Torsional levels of isobutyramide

Let φ be the O–C–C–H dihedral angle of isobutyramide (SMILES CC(C)C(N)=O). In cm⁻¹, on 2π-periodic functions,

H = −F d²/dφ² + V, F = 0.643, V = 357 + 186 cos φ − 142 cos 2φ + 69 cos 3φ + 42 cos 4φ + 2 cos 5φ.

V was fitted to MP2/def2-TZVP energies along a relaxed scan (rms error 3 cm⁻¹), and F to the inverse reduced moment of inertia; the rounded numbers define H. Let E₀ < E₁ < … be the levels whose states are even in φ. Bound the ground level E₀ and the spacings above it, and find what they prove about the shape of isobutyramide. All claims are about this model, not about experiment.

Bounds, including derived ones, the tabulated min U and any figure marked "at least", are rounded outwards (lower ones down, upper ones up). Percentages come from the printed numbers.

Between 0° and 180°, V peaks at 0° (514.0) and 91° (541.0). The well at 44° has V = 396.2317 and V″ = 1011.873, so its harmonic quantum is √(2·0.643·1011.873) = 36.0731 and its harmonic ground level 414.2683. The well at 180° has V = 0.0000 and V″ = 753.0000, so its harmonic quantum is √(2·0.643·753.0000) = 31.1185 and its harmonic ground level 15.5593.

For any S(φ), Barta's inequality with exp S gives E₀ ≥ min U, where U = V − 0.643(S″ + S′²). A cosine series S makes U a polynomial in cos φ, whose minimum is checked by Sturm's theorem.

S = −24.2 cos φ gives U ≈ 168.717 + 170.439 cos φ + 46.283 cos 2φ + 69.000 cos 3φ + 42.000 cos 4φ + 2.000 cos 5φ, with the minima 139 at 65° and 15.477 at 172°.

S = −27.3 cos φ − 0.77 cos 2φ gives a U with the minima 16.060 at 66° and 15.518 at 172°.

S = −24.442853 cos φ + 1.6300566 cos 2φ + 0.7408138 cos 3φ gives a U with the minima 15.622152 at 161° and 15.622151 at 174°.

cosines in S | best min U found | distance to the upper bound 15.622199, relative to the zero-point energy 15.6 | time
1 | 15.47 | 0.98% | 90 ms
2 | 15.51 | 0.72% | 100 ms
3 | 15.622150 | 0.00031% | 200 ms

Excited levels need another argument. Keep cos mφ for m ≤ M. Within the omitted waves H ≥ 0.643m², and only the first 5 of them couple back, so a finite matrix bounds every level from below. That floor passes E₇ only from m ≈ √(413.6/0.643) = 25.4. The upper ends are Ritz values, and the results after this table use M = 42. Rows that would repeat the one above are left out.

M | E₀ | E₇ | time
12 | [14.6, 15.7] | [194, 480] | 10 ms
18 | [15.622143, 15.622232] | [304, 447] | 20 ms
24 | [15.622198, 15.622199] | [402, 414] | 20 ms
30 | [15.622198, 15.622199] | [413.625941, 413.625942] | 30 ms

In this table Barta's bound with 3 cosines is passed at M = 24. The lowest harmonic level, 15.5593, is too low by at least 0.062.

With E₁ in [78.4538, 78.4539], the spacing E₁ − E₀ is 62.831 to 62.832. The same truncation works in the other sector, where the bounds are subtracted before rounding. Among sin mφ, the lowest level is 31.342 to 31.343 above E₀. E₀ is about 498.4 below the lowest peak, at 0°.

Which levels belong to the well at 44°? A Ritz vector's residual, over the certified distance to the neighbouring levels, bounds the error in any probability (Davis–Kahan), here by 3×10⁻⁷. The weights from 0° to 91°, with its symmetric images, are:

level | energy | weight
E₀ | [15.622198, 15.622199] | ≤ 0.001
E₁ | [78.4538, 78.4539] | ≤ 0.001
E₂ | [141.4961, 141.4962] | ≤ 0.001
E₃ | [204.0812, 204.0813] | ≤ 0.001
E₄ | [265.6075, 265.6076] | ≤ 0.001
E₅ | [325.4723, 325.4724] | ≤ 0.001
E₆ | [383.0032, 383.0033] | ≤ 0.001
E₇ | [413.625941, 413.625942] | ≥ 0.999

So E₇ is the first of these levels to lie mostly in that range, and it is below the well's rim, 541.0. That conformer of isobutyramide is 398.00 to 398.01 cm⁻¹ above the ground level. Against the well at 180°, the minima alone would say 396.23, and the harmonic levels 398.71.

Gaps and ratios use the printed bounds unless stated. Intermediate decimals and uncertified values are each rounded from full precision, but the harmonic levels and the differences between wells use the printed ones.